Overlapping pair projectors on a tetrahedron

Each site has d states, and Pᵢⱼ projects two sites on the pair state (i,j) = Σₖ|kk⟩/√d. Enclose the lowest eigenvalue E₀ of
  (a) H = −4P₁₂ − P₁₃ − P₁₄ − P₂₃ − P₂₄ − 4P₃₄, with d = 3
  (b) H = −P₁₂ − 2P₁₃ − 2P₁₄ − P₂₃ − P₂₄ − 2P₃₄, with d = 5

Bounds, including intermediate ones, are rounded outwards (lower ones down, upper ones up). Percentages come from the rounded numbers as printed.

(a) Giving each term its own lowest eigenvalue, E₀ ≥ −12. Two projectors that share a site obey PP′P = P/d², so their ranges overlap by 1/d. Divide each bond's coupling into weights w for its two ends. Around one site, Σ wP is then at most the top eigenvalue of the Gram matrix with diagonal w and other entries √(ww′)/d. That matrix is diagonal plus rank one, so a number λ, no less than any w, is at least that eigenvalue if Σ w/(dλ − (d − 1)w) ≤ 1. Split −H into the left sides of
  2P₁₂ + (1/2)P₁₃ + (1/2)P₁₄ ≤ 2.15, as 2/2.45 + 0.5/5.45 + 0.5/5.45 ≤ 0.9999
  2P₁₂ + (1/2)P₂₃ + (1/2)P₂₄ ≤ 2.15, as 2/2.45 + 0.5/5.45 + 0.5/5.45 ≤ 0.9999
  (1/2)P₁₃ + (1/2)P₂₃ + 2P₃₄ ≤ 2.15, as 0.5/5.45 + 0.5/5.45 + 2/2.45 ≤ 0.9999
  (1/2)P₁₄ + (1/2)P₂₄ + 2P₃₄ ≤ 2.15, as 0.5/5.45 + 0.5/5.45 + 2/2.45 ≤ 0.9999
So E₀ ≥ −43/5 = −8.6.

For an upper bound, take 4a + b with a = (1,2)(3,4), b = (1,3)(2,4). Two such products, drawn together, form loops, and overlap by d^(loops − pairs). Pᵢⱼ multiplies that by 1 if i and j are an odd number of steps apart on a loop, by 1/d if an even number, and by 1/d² if on different loops. So
  ⟨a|H|a⟩ = −(8 + 4/9) = −76/9
  ⟨a|b⟩ = 1/3, ⟨a|H|b⟩ = −(1/3)(10 + 2/3) = −32/9
  ⟨b|H|b⟩ = −(2 + 10/9) = −28/9
and ⟨H⟩ = [16·(−76/9) + 8·(−32/9) − 28/9]/[16 + 8·(1/3) + 1] = −500/59 ≤ −8.4745.

Hence −8.6 ≤ E₀ ≤ −8.4745, a gap of 1.8% of the trial energy's depth below the spectrum's mean (at −4/3). Numerically (uncertified) E₀ ≈ −8.5993, so the upper bound has over 99% of the slack.

(b) Term by term, E₀ ≥ −9. Split −H into the left sides of
  P₁₂ + P₁₃ + P₁₄ ≤ 1.4, as 1/3 + 1/3 + 1/3 = 1
  P₁₃ + P₂₃ + P₃₄ ≤ 1.4, as 1/3 + 1/3 + 1/3 = 1
  P₁₄ + P₂₄ + P₃₄ ≤ 1.4, as 1/3 + 1/3 + 1/3 = 1
So E₀ ≥ −21/5 = −4.2.

For an upper bound, take a + b + c with a = (1,2)(3,4), b = (1,3)(2,4), c = (1,4)(2,3). So
  ⟨a|H|a⟩ = −(3 + 6/25) = −81/25
  ⟨a|b⟩ = 1/5, ⟨a|H|b⟩ = −(1/5)(6 + 3/5) = −33/25
  ⟨a|c⟩ = 1/5, ⟨a|H|c⟩ = −(1/5)(6 + 3/5) = −33/25
  ⟨b|H|b⟩ = −(3 + 6/25) = −81/25
  ⟨b|c⟩ = 1/5, ⟨b|H|c⟩ = −(1/5)(6 + 3/5) = −33/25
  ⟨c|H|c⟩ = −(3 + 6/25) = −81/25
and ⟨H⟩ = [−81/25 + 2·(−33/25) + 2·(−33/25) − 81/25 + 2·(−33/25) − 81/25]/[1 + 2·(1/5) + 2·(1/5) + 1 + 2·(1/5) + 1] = −21/5 = −4.2. The bounds meet, so E₀ = −21/5 = −4.2.